Ground-state bootstrap of a Kerr oscillator with one-photon driving

A bosonic mode a has, with no cut-off on the number of quanta,
  H = a†²a² + a†a + (a† + a).
Bound its lowest eigenvalue E₀ on both sides.

Bounds, including derived ones, are rounded outwards (lower ones down, upper ones up). Widths come from the printed numbers.

Means are taken in a ground state, averaged over complex conjugation, so they are real. The equation of motion is
  [a, H] = 2a†a² + a + 1
For y(m, n) = ⟨a†ᵐaⁿ⟩, stationarity is the recursion
  2(m − n) y(m + 1, n + 1) + (m − n)(m + n) y(m, n) − n y(m, n − 1) + m y(m − 1, n) = 0
Some of its first cases, as ⟨[O, H]⟩ = 0, are
  O = a: 2⟨a†a²⟩ + ⟨a⟩ + 1 = 0
  O = a²: 4⟨a†a³⟩ + 4⟨a²⟩ + 2⟨a⟩ = 0
  O = a†a²: 2⟨a†²a³⟩ + 3⟨a†a²⟩ − ⟨a²⟩ + 2⟨a†a⟩ = 0
  O = a³: 6⟨a†a⁴⟩ + 9⟨a³⟩ + 3⟨a²⟩ = 0
No operator lowers the ground energy, so ⟨O†[H, O]⟩ ≥ 0:
  O = a: −2⟨a†²a²⟩ − ⟨a†a⟩ − ⟨a⟩ ≥ 0
  O = a†: 2⟨a†²a²⟩ + 5⟨a†a⟩ + ⟨a⟩ + 1 ≥ 0
  O = a†a: −⟨a⟩ ≥ 0
  O = a²: −4⟨a†³a³⟩ − 4⟨a†²a²⟩ − 2⟨a†a²⟩ ≥ 0
  O = a†²: 4⟨a†³a³⟩ + 28⟨a†²a²⟩ + 2⟨a†a²⟩ + 40⟨a†a⟩ + 4⟨a⟩ + 8 ≥ 0

For a short certificate, H equals −0.763 + v†Gv, where the positive pivots of G's Gaussian elimination show that it is a sum of squares:
  v = (a², a†a, a, a†, 1), G = [0.7684, 0, 0.4905, 0, 0.1108; 0, 0.2316, −0.53887, 0.04837, −0.4109; 0.4905, −0.53887, 1.57977, −0.1108, 1.036; 0, 0.04837, −0.1108, 0.01043, −0.08437; 0.1108, −0.4109, 1.036, −0.08437, 0.75257], pivots ≈ 0.77, 0.23, 0.013, 9.1×10⁻⁵, 5.5×10⁻⁴
So E₀ ≥ −0.763.

By themselves, squares O†O with O above degree 2 add nothing, since their leading terms can't cancel. They count in the rows that impose both ⟨O†O⟩ ≥ 0 and ⟨O†[H, O]⟩ ≥ 0. The table has the least and greatest ⟨H⟩ that the constraints allow, for all O up to a degree, from exactly checked semidefinite duals. The width between them is relative to 0.0513, the best upper bound's gain over the best coherent state, whose energy is about −0.7107.

constraints | free moments | lower | upper | width | seconds
squares only | 8 | −0.7620325 | none | — | 0.01
both, degree 2 | 7 | −0.7620325 | −0.7553 | 0.13 | 0.02
both, degree 3 | 10 | −0.7620312235 | −0.7620312233 | 3.9×10⁻⁹ | 0.06

A trial state with 70 oscillator states gives E₀ ≤ −0.7620312234.

With ⟨H⟩ at most the trial state's energy, the constraints bound other means, beside uncertified values.

mean of | certified at degree 3 | an optimum with squares only
a†a | [0.42896, 0.42897] | 0.43
a†²a² | [0.07887, 0.07888] | 0.079
a† + a | [−1.26987, −1.26986] | −1.27
a†² + a² | [0.52343, 0.52344] | 0.52

The best coherent state, rounded to a = −0.6, gives E₀ ≤ −0.7104. On the Fock states |0⟩, |1⟩, |2⟩, |3⟩,
  H = [0, 1, 0, 0; 1, 1, √2, 0; 0, √2, 4, √3; 0, 0, √3, 9],
and the vector (1, −0.76, 0.24, −0.04) gives E₀ ≤ −0.76170. The ratio ⟨a†²a²⟩/⟨a†a⟩² is in [0.4286, 0.4287], so the number distribution is narrower than Poisson's. The variance of a + a† is in [0.7687, 0.7689], below the vacuum's 1.